Zero-range trimers of two identical ¹⁷⁴Yb bosons and one ²³Na atom

Two identical ¹⁷⁴Yb bosons and one ²³Na atom are at rest in the continuum, with orbital angular momentum L = 0. Units are such that ħ²/2m = 23/174 and 1. The ¹⁷⁴Yb–²³Na and ¹⁷⁴Yb–¹⁷⁴Yb pairs have zero-range s-wave forces, which act only while the third particle's wave number q is below Λ = 1. The scattering length is a₁ = −50, −100, −3000, ∞, 1000, 200 or 40 for the first, with a₂ = ∞. Enclose the trimers' energies E = −B.

Bounds and ranges are rounded outwards (lower ends down, upper ends up), with λ and each entry of Schur's maximum rounded up. Percentage excesses and successive ratios come from the printed bounds.

Counting levels. Below the dimer threshold, the number of levels under −B equals the number of eigenvalues above 1 of the Skorniakov–Ter-Martirosian kernel K(q, q′) on 0 < q < Λ (Birman–Schwinger). With k = ħ²/2m, a pair ij and its spectator l have kinetic energy κp² + νq², where κ = kᵢ + kⱼ and ν = kₗ + kᵢkⱼ/κ, and d(q) is the pair's inverse scattering amplitude. Passing a particle k from a pair κ to a pair κ′ contributes w/(π sin φ) times the Legendre function Q₀(z) = artanh(1/z), where sin φ = k/√(κκ′) and w counts the exchanges:
¹⁷⁴Yb–²³Na has κ = 197/174 and ν ≈ 0.2489, so d₁(q) = √(0.2199q² + (174/197)B) − 1/a₁;
¹⁷⁴Yb–¹⁷⁴Yb has κ = 23/87 and ν ≈ 1.066, so d₂(q) = √((371/92)q² + (87/23)B) − 1/a₂;
w = 1 and sin φ ≈ 0.8832 give K₁₁ ≈ 0.3604 Q₀[((197/174)q² + (197/174)q′² + B)/(2qq′)]/√(d₁(q) d₁(q′));
w = √2 and sin φ ≈ 0.2416 give K₁₂ ≈ 1.863 Q₀[((23/87)q² + (197/174)q′² + B)/((23/87)qq′)]/√(d₁(q) d₂(q′)).
K is symmetric, and its other blocks vanish. These decimals are rounded, and everything is calculated from the unrounded κ, ν and sin φ.

Scale invariance. At B = 1/a = 0 and without the cut-off, each block multiplies q^(is − 1/2) by 2w sinh(φs)/[s sin 2φ cosh(πs/2)], with q measured in units of √κ. At s = 0 these form the matrix [2.6143, 1.4720; 1.4720, 0], whose top eigenvalue is at most λ = 3.276. It falls to 1 at s₀ ∈ [1.34151, 1.34152], so when every a is infinite there is an Efimov tower, with energy ratios tending to exp(2π/s₀) ≈ 108.2. Since Q₀ is positive and falls as B grows, Schur's test rules out levels below −B if d(q) ≥ λq√(ν/κ) for all q < Λ. Take a₁ = −100. The worst q is Λ, so B ≤ max of κ(λΛ√(ν/κ) + 1/a)² − νΛ², that is of 2.39 and 10.4.

Sharper tests. A trace of K² or K⁴ below 1 also excludes levels. For two-sided bounds, K is interpolated at n Gauss points on each of about 8 panels (more at shallower depths). Analyticity bounds the error in the Hilbert–Schmidt norm by a δ ∝ 3⁻ⁿ, and no eigenvalue moves by more. For the lowest level:
test | B ≥ | B ≤ | its excess over the best lower bound | time
Schur's test | – | 10.4 | 22660% | <0.01 s
tr K² < 1 | – | 0.0505 | 11% | 0.1 s
tr K⁴ < 1 | – | 0.045787 | 0.20% | 0.1 s
n = 7, δ ≈ 0.070 | 0.034 | 0.060 | 31% | 0.1 s
n = 10, δ ≈ 0.0026 | 0.0452 | 0.0462 | 1.1% | 0.2 s
n = 14, δ ≈ 3.2×10⁻⁵ | 0.045688 | 0.045701 | 0.014% | 0.2 s
n = 19, δ ≈ 1.3×10⁻⁷ | 0.04569454 | 0.04569467 | 0.00028% | 0.3 s
At that level K's largest eigenvalues in size are about 1.000, −0.196, 0.182, 0.046 and −0.017; all but the 1 are slack in the traces. The leading eigenvector is 84% ¹⁷⁴Yb–²³Na and 16% ¹⁷⁴Yb–¹⁷⁴Yb. As the depth below threshold shrinks, the three highest eigenvalues rise (uncertified; the trace runs over all, unrounded):
depth | first | second | third | tr K²
5 | 0.0217 | 9.1×10⁻⁵ | 6.5×10⁻⁷ | 0.0004842
0.5 | 0.2632 | 0.0145 | 0.00127 | 0.07204
0.05 | 0.9694 | 0.1710 | 0.0420 | 1.007
0.005 | 1.636 | 0.5091 | 0.1794 | 3.088
0.0005 | 2.011 | 0.8515 | 0.3674 | 5.147
5×10⁻⁶ | 2.204 | 1.167 | 0.6264 | 7.159
5×10⁻⁸ | 2.213 | 1.197 | 0.6746 | 7.488

The spectrum, with n = 19 (14 for the last column) and up to five levels. Depths are measured from the threshold.
a₁ | threshold B | depths of the levels | any other is shallower than
−50 | 0 | [0.04232, 0.04233]; [1.653×10⁻⁶, 1.655×10⁻⁶] | 2×10⁻¹⁰
−100 | 0 | [0.04569, 0.04570]; [0.0001292, 0.0001293] | 2×10⁻¹⁰
−3000 | 0 | [0.04907, 0.04908]; [0.0004043, 0.0004044]; [2.739×10⁻⁶, 2.740×10⁻⁶] | 2×10⁻¹⁰
∞ | 0 | [0.049195, 0.049196]; [0.00041656, 0.00041657]; [3.8480×10⁻⁶, 3.8483×10⁻⁶]; [3.5575×10⁻⁸, 3.5578×10⁻⁸]; [3.2889×10⁻¹⁰, 3.2893×10⁻¹⁰] | –
1000 | 1.132×10⁻⁶ | [0.04955, 0.04956]; [0.0004531, 0.0004532]; [7.193×10⁻⁶, 7.194×10⁻⁶]; [1.870×10⁻⁷, 1.871×10⁻⁷] | 2×10⁻¹⁰
200 | 2.830×10⁻⁵ | [0.05096, 0.05097]; [0.0005933, 0.0005934]; [1.615×10⁻⁵, 1.616×10⁻⁵] | 3×10⁻⁹
40 | 0.0007076 | [0.05783, 0.05784]; [0.001163, 0.001164]; [7.155×10⁻⁶, 7.156×10⁻⁶] | 7×10⁻⁸
At a = ∞ successive ratios lie in [118.0, 118.2], [108.2, 108.3], [108.1, 108.2] and [108.1, 108.2], against the limit of about 108.2.